Low levels of a power plus a logarithm in two dimensions, bounded by tangent power laws

In the continuum in two dimensions, H = −∇² + V(r) (ħ = 1, mass ½), with V(r) = r² + 0.2 ln r. A level (n,ℓ) has n radial nodes and angular momentum ℓ. Bound (0,0), (0,1), (1,0), (0,2), (1,1), (0,3), (2,0), (1,2) and (3,0), with errors relative to each level's kinetic energy.

Bounds are rounded outwards (lower ones down, upper ones up). Errors and gaps come from the printed numbers.

Here V′ = 0.2/r + 2r is positive, and V″ = 2 − 0.2/r². If V is a convex function of h(r), each tangent c + a h lies below V and bounds every level from below, by min–max. Concavity gives upper bounds. Any contact radius t is valid. The tables round the best t, and give the tangent's a and c, the level in the potential a h, and the bound that results. Errors are measured from the middle of the node count's intervals, in the last table.

For h = −1/r, rV″ + 2V′ = 0.2/r + 6r is positive, so V is convex in h. Then a = 0.2t + 2t³ and c = 0.2 + 3t² + 0.2 ln(t). The Coulomb levels give E ≥ c − 0.25a²/N², with N = n + ℓ + 0.5. This is best where t³V′ = 0.2t² + 2t⁴ equals 2N².
level | N | t | a | c | level of a h | lower | error
(0,0) | 0.5 | 0.67 | 0.7355 | 1.467 | −0.541 | 0.92 | 97%
(0,1) | 1.5 | 1.2 | 3.696 | 4.556 | −1.518 | 3.03 | 49%
(1,0) | 1.5 | 1.2 | 3.696 | 4.556 | −1.518 | 3.03 | 99%
(0,2) | 2.5 | 1.57 | 8.054 | 7.685 | −2.595 | 5.09 | 33%
(1,1) | 2.5 | 1.57 | 8.054 | 7.685 | −2.595 | 5.09 | 74%
(0,3) | 3.5 | 1.86 | 13.24 | 10.703 | −3.578 | 7.12 | 25%
(2,0) | 2.5 | 1.57 | 8.054 | 7.685 | −2.595 | 5.09 | 99%
(1,2) | 3.5 | 1.86 | 13.24 | 10.703 | −3.578 | 7.12 | 60%
(3,0) | 3.5 | 1.86 | 13.24 | 10.703 | −3.578 | 7.12 | 99%

For h = r², rV″ − V′ = −0.4/r is negative, so V is concave in h. Then a = 0.1/t² + 1 and c = 0.2 ln(t) − 0.1. The oscillator gives E ≤ c + M√a, with M = 4n + 2ℓ + 2. This is best where t³V′ = 0.2t² + 2t⁴ equals 0.5M².
level | M | t | a | c | level of a h | upper | error
(0,0) | 2 | 0.98 | 1.1041 | −0.1040 | 2.1015 | 1.998 | 5.6%
(0,1) | 4 | 1.4 | 1.05102 | −0.0327 | 4.1008 | 4.069 | 1.4%
(1,0) | 6 | 1.72 | 1.0338 | 0.0085 | 6.1006 | 6.110 | 2.2%
(0,2) | 6 | 1.72 | 1.0338 | 0.0085 | 6.1006 | 6.110 | 0.61%
(1,1) | 8 | 1.99 | 1.025252 | 0.03763 | 8.10038 | 8.139 | 1.2%
(0,3) | 8 | 1.99 | 1.025252 | 0.03763 | 8.10038 | 8.139 | 0.35%
(2,0) | 10 | 2.2 | 1.02066 | 0.0577 | 10.1028 | 10.161 | 1.4%
(1,2) | 10 | 2.2 | 1.02066 | 0.0577 | 10.1028 | 10.161 | 0.71%
(3,0) | 14 | 2.6 | 1.01479 | 0.0911 | 14.1032 | 14.195 | 0.99%

For h = ln r, rV″ + V′ = 4r is positive, so V is convex in h. Then a = 0.2 + 2t² and c = t² − 2t² ln(t). By scaling, E ≥ c + a[ε − ½ ln a], where ε is a node-count bound for −∇² + ln r.
level | ε | t | a | c | level of a h | lower | error
(0,0) | 0.5265 | 0.82 | 1.545 | 0.939 | 0.477 | 1.41 | 50%
(0,1) | 1.3861 | 1.29 | 3.528 | 0.817 | 2.666 | 3.48 | 27%
(1,0) | 1.6612 | 1.49 | 4.6402 | 0.449 | 4.148 | 4.59 | 48%
(0,2) | 1.8443 | 1.63 | 5.514 | 0.061 | 5.462 | 5.52 | 19%
(1,1) | 2.0094 | 1.77 | 6.466 | −0.445 | 6.958 | 6.51 | 39%
(0,3) | 2.1578 | 1.91 | 7.496 | −1.073 | 8.625 | 7.55 | 14%
(2,0) | 2.1771 | 1.93 | 7.650 | −1.173 | 8.872 | 7.69 | 48%
(1,2) | 2.2758 | 2 | 8.2000 | −1.5452 | 10.0346 | 8.48 | 33%
(3,0) | 2.5154 | 2.3 | 10.780 | −3.522 | 14.300 | 10.77 | 48%

A validated node count gives the true levels. They are shown with the gap between the best bounds above, the uncertified kinetic energy and mean radius, and the local power 1 + rV″/V′ there:
level | E between | envelope gap | ⟨T⟩ | ⟨r⟩ | power
(0,0) | 1.9392 and 1.9393 | 56% | 1.05 | 0.863 | 1.76
(0,1) | 4.0408 and 4.0409 | 29% | 2.05 | 1.31 | 1.89
(1,0) | 6.0417 and 6.0418 | 50% | 3.05 | 1.54 | 1.92
(0,2) | 6.0913 and 6.0914 | 19% | 3.05 | 1.65 | 1.93
(1,1) | 8.0916 and 8.0917 | 40% | 4.05 | 1.82 | 1.94
(0,3) | 8.1249 and 8.1250 | 15% | 4.05 | 1.93 | 1.95
(2,0) | 10.0920 and 10.0921 | 49% | 5.05 | 2.00 | 1.95
(1,2) | 10.1250 and 10.1251 | 33% | 5.05 | 2.07 | 1.95
(3,0) | 14.1255 and 14.1256 | 49% | 7.05 | 2.37 | 1.97

Of the eight steps between these levels in order of energy, the envelopes prove (0,0) < (0,1), (0,1) < (1,0), (0,2) < (1,1) and (1,2) < (3,0).